A particle in a floor plan of eight rectangles

· · A ·
B C D E
F G H ·

The columns are 1, 2, 4 and 1 wide, and the rows, from the top, 1, 2 and 2 high. Bound the lowest eigenvalue λ of the continuum −∇² in the lettered region, with ψ = 0 on its walls. Is the five-point finite-difference eigenvalue a bound here?

Bounds are rounded outwards (lower ones down, upper ones up). Gaps and percentages come from the printed bounds.

Enlarging the region lowers λ, so the enclosing 8×5 box gives λ ≥ π²(1/64 + 1/25) ≥ 0.5489. Rounding it into a disc of the same area 34 also lowers it (Faber–Krahn), so λ ≥ 2.4048²π/34 ≥ 0.5343. Along a wall-to-wall chord of length ℓ, the kinetic energy is at least π²/ℓ² per unit probability. Summed over the axis-parallel chords through a point, 1/ℓ² is 1/64 + 1/25 = 89/1600 in D; 1/49 + 1/25 = 74/1225 in H; 1/64 + 1/16 = 5/64 in B and C; 1/49 + 1/16 = 65/784 in F and G; 1/25 + 1/16 = 41/400 in A; 1/64 + 1/4 = 17/64 in E. So λ ≥ 89π²/1600 ≥ 0.5489.

The inscribed 7×4 rectangle BCDFGH gives λ ≤ 65π²/784 ≤ 0.8183. A better trial state mixes the normalized ground states of two rectangles, each extended by zero: u₁ on BCDFGH (7×4, level 0.8183) and u₂ on ADH (4×5, level 1.012). Where they overlap, (∫uᵢuⱼ, ∫∇uᵢ·∇uⱼ) is (0.647, 0.387) for u₁u₂. These are rounded to the safe side, and ψ = 2u₁ + u₂ has ∫ψ² ≥ 7.588 and ∫|∇ψ|² ≤ 5.8332, so λ ≤ 0.7688.

Hersch's method gives each shared edge its own number p, and adds p∫ψ² over that edge to the energy on one side and −p∫ψ² on the other, which changes nothing in total. Each rectangle then separates into intervals with these Robin coefficients at their ends (∞ at walls), and λ is at least the lowest rectangle's level. The table gives each interval's two coefficients and its ground state, with rounded constants and coordinates measured within the rectangle, and adds up the exact levels, each rounded down.

rectangle | x ends: ground state | y ends: ground state | level ≥
A | (∞, ∞): sin(πx/4) | (−0.99, ∞): sin(0.173(1−y)) | 0.616 + 0.029 = 0.645
B | (∞, −0.98): sin(0.244x) | (−0.02, ∞): sin(0.772(2−y)) | 0.059 + 0.596 = 0.655
C | (0.98, −0.36): sinh(0.174x + 0.18) | (0.07, ∞): sin(0.828(2−y)) | −0.031 + 0.684 = 0.653
D | (0.36, 1.54): sin(0.479(4−x) + 0.30) | (0.2, 0.99): sin(0.646(2−y) + 0.58) | 0.229 + 0.417 = 0.646
E | (−1.54, ∞): sinh(1.34(1−x)) | (∞, ∞): sin(πy/2) | −1.806 + 2.467 = 0.661
F | (∞, −0.99): sin(0.173x) | (∞, 0.02): sin(0.798y) | 0.029 + 0.636 = 0.665
G | (0.99, −0.22): sin(0.331x + 0.32) | (∞, −0.07): sin(0.738y) | 0.109 + 0.544 = 0.653
H | (0.22, ∞): sin(0.497(4−x)) | (∞, −0.2): sin(0.632y) | 0.246 + 0.399 = 0.645

Hence λ ≥ 0.645, set by A and H. Subdividing tightens this. Each row below uses the optimal p on its grid for the lower bound, and Rayleigh–Ritz with piecewise biquadratic functions for the upper one. Graded parts grow as 1:3:5:… from both ends.

parts per side | numbers p | functions | lower | upper | gap/upper | time
1 | 9 | 19 | 0.648 | 0.693 | 6.5% | 7 ms
2 equal | 50 | 101 | 0.656 | 0.685 | 4.2% | 10 ms
4 equal | 228 | 457 | 0.667 | 0.682 | 2.2% | 30 ms
8 equal | 968 | 1937 | 0.6734 | 0.6801 | 0.99% | 0.1 s
8 graded | 968 | 1937 | 0.6764 | 0.6794 | 0.44% | 90 ms
16 graded | 3984 | 7969 | 0.67834 | 0.67920 | 0.13% | 0.5 s

The certificate's 0.645 closes 74% of the gap between the chords' 0.5489 and the upper bound 0.67920.

On a box, the five-point Laplacian always underestimates λ. On this region it gives, in floating point:

spacing | inner points | eigenvalue | verdict
1/2 | 111 | 0.68594 | too high
1/3 | 268 | 0.68400 | too high
1/4 | 493 | 0.68278 | too high
1/6 | 1147 | 0.68148 | too high
1/8 | 2073 | 0.68082 | too high
1/12 | 4741 | 0.68018 | too high
1/16 | 8497 | 0.67988 | too high

So it is not a lower bound here.